Order of two Bloch levels at X in an orthorhombic lattice with space group Pmm2

A particle in the infinite continuum has H = −∇² + V, with

V = 0.4 C₁ − 0.3 C₂ − 0.3 C₃ + 0.3 C₄
C₁ = cos y
C₂ = cos z
C₃ = cos x cos y
C₄ = cos x sin z

The coordinates are the phases bᵢ·r of the cell's reciprocal basis, so ∇² = ∂x² + 0.75∂y² + 1.25∂z², with energies in units of ħ²b₁²/2m. Reciprocal vectors G = (h, j, l) have integer entries, and |G|² = h² + 0.75j² + 1.25l².

At Bloch vector k = (1/2, 0, 0), sector A is even under (x, y, z) → (−x, y, z) and (−x, −y, z). Sector B is odd under (−x, y, z) and (−x, −y, z). Bound their lowest levels, E_A and E_B, and Δ = E_B − E_A.

Bounds are rounded outwards (lower ones down, upper ones up), and each term in a sum's upper bound is rounded up. Percentages and bounds on Δ come from the printed numbers.

Term by term V ≥ −(0.4×1 + 0.3×1 + 0.3×1 + 0.3×1) = −1.3, and subdividing the cell proves V ≥ v = −1.13.

Sector A has symmetrized waves of kinetic energy 0.25, 1, 1.5, …, of which six are needed.

function | kinetic energy t | mean square
f₁ = cos(x/2) | 0.25 | 1/2
f₂ = cos(x/2) cos y | 1 | 1/4
f₃ = cos(x/2) cos z | 1.5 | 1/4
f₄ = cos(x/2) sin z | 1.5 | 1/4
f₅ = cos(3x/2) cos y | 3 | 1/4
f₆ = cos(3x/2) sin z | 3.5 | 1/4

C₁f₁ = f₂
C₂f₁ = f₃
C₃f₁ = (1/2) f₂ + (1/2) f₅
C₄f₁ = (1/2) f₄ + (1/2) f₆
Vf₁ = 0.25 f₂ − 0.3 f₃ + 0.15 f₄ − 0.15 f₅ + 0.15 f₆

So f₁ has energy θ = 0.25, and squared couplings (after normalization) w₂ = 0.25²/2 = 0.03125, w₃ = 0.3²/2 = 0.045, w₄ = 0.15²/2 = 0.01125, w₅ = 0.15²/2 = 0.01125 and w₆ = 0.15²/2 = 0.01125. W = V − v is nonnegative with mean 1.13 in f₁, so Cauchy–Schwarz gives W ≥ |Wf₁⟩⟨Wf₁|/⟨f₁, Wf₁⟩ (Aronszajn). This rank-one term lifts the lowest level of −∇² + v from −0.88 to at least E, for any E between that and the next level, −0.13, at which Σ w/(t + v − E) ≤ 1.13²/(E + 0.88) − 1.13. At E = −0.19 the left side is 0.03125/0.06 + 0.05625/0.56 + 0.01125/2.06 + 0.01125/2.56 ≤ 0.521 + 0.101 + 0.006 + 0.005 = 0.633 and the right is at least 0.72, so E_A ≥ −0.19. V averages 0 in f₂, so f₁ + u f₂ has energy (0.25 + 0.25 u + 0.5 u²)/(1 + 0.5 u²), and u = −0.32 gives E_A ≤ 0.22.

Sector B starts at t = 0.25, 1, 1.5, …, of which six are needed.

function | t | mean square
g₁ = sin(x/2) | 0.25 | 1/2
g₂ = sin(x/2) cos y | 1 | 1/4
g₃ = sin(x/2) sin z | 1.5 | 1/4
g₄ = sin(x/2) cos z | 1.5 | 1/4
g₅ = sin(3x/2) cos y | 3 | 1/4
g₆ = sin(3x/2) sin z | 3.5 | 1/4

C₁g₁ = g₂
C₂g₁ = g₄
C₃g₁ = −(1/2) g₂ + (1/2) g₅
C₄g₁ = −(1/2) g₃ + (1/2) g₆
Vg₁ = 0.55 g₂ − 0.15 g₃ − 0.3 g₄ − 0.15 g₅ + 0.15 g₆

Here θ = 0.25, and w₂ = 0.55²/2 = 0.15125, w₃ = 0.15²/2 = 0.01125, w₄ = 0.3²/2 = 0.045, w₅ = 0.15²/2 = 0.01125 and w₆ = 0.15²/2 = 0.01125. Now W has mean 1.13, and E = −0.3 lies between −0.88 and −0.13. The sum is 0.15125/0.17 + 0.05625/0.67 + 0.01125/2.17 + 0.01125/2.67 ≤ 0.890 + 0.084 + 0.006 + 0.005 = 0.985, against 1.13²/0.58 − 1.13 ≥ 1.071, so E_B ≥ −0.3. V averages 0 in g₂, so g₁ + u g₂ has energy (0.25 + 0.55 u + 0.5 u²)/(1 + 0.5 u²), and u = −0.6 gives E_B ≤ 0.09.

So far −0.52 ≤ Δ ≤ 0.28, which leaves the order open. Now let P project on a sector's n functions of least kinetic energy, listed above or not. Ritz's upper bound ignores the rest. Schur's lower bound keeps the couplings to them, but lowers V to −1.13 among them. Aronszajn's lowers W = V + 1.13 ≥ 0 to WP(PWP)⁻¹PW, and also bounds the second level, which Temple's inequality needs.

sector | n | Ritz (upper) | Schur | Aronszajn | Temple | (upper − best lower)/splitting | time
A | 1 | 0.25 | −0.22 | −0.19 | no bound | 336% | 5 ms
A | 4 | 0.171 | 0.151 | 0.152 | 0.126 | 14% | 4 ms
A | 9 | 0.1629 | 0.1575 | 0.1576 | 0.1472 | 4.0% | 7 ms
A | 20 | 0.159246 | 0.159164 | 0.159166 | 0.158660 | 0.061% | 5 ms
A | 45 | 0.15917706 | 0.15917631 | 0.15917631 | 0.15916770 | 0.00057% | 9 ms
B | 1 | 0.25 | −0.40 | −0.30 | no bound | 420% | 4 ms
B | 4 | 0.052 | 0.011 | 0.017 | −0.013 | 27% | 6 ms
B | 9 | 0.0327 | 0.0265 | 0.0267 | 0.0168 | 4.6% | 5 ms
B | 20 | 0.02819 | 0.02805 | 0.02805 | 0.02745 | 0.11% | 7 ms
B | 45 | 0.02807222 | 0.02807130 | 0.02807131 | 0.02806302 | 0.00069% | 11 ms

Hence −0.13110575 ≤ Δ ≤ −0.13110409, and B is lower. Among all the levels at this k (uncertified), E_A is band 2 and E_B is band 1.

First-order perturbation theory gives Δ = 0, missing the splitting. Second order gives 0.25 − 0.03125/0.75 − 0.05625/1.25 − 0.01125/2.75 − 0.01125/3.25 ≈ 0.1558 for A, which is provably too low, by about 2.6% of |Δ|. For B it gives 0.25 − 0.15125/0.75 − 0.05625/1.25 − 0.01125/2.75 − 0.01125/3.25 ≈ −0.0042, which is provably too low, by about 25% of |Δ|.

Against E_A ≈ 0.15918, at n = 9 the Ritz value, 0.16283, is 0.00365 too high and the Schur bound, 0.15757, is 0.00161 too low. The omitted part of the state has mean kinetic energy 3.7 and mean potential −0.1 (uncertified), where the bound assumes −1.13. Giving every omitted function the least of their kinetic energies, 3.5, makes the Schur bound 0.15710, which multiplies its error by 1.3. Using the floor −1.3 instead makes the Schur bound 0.15715, which multiplies its error by 1.3.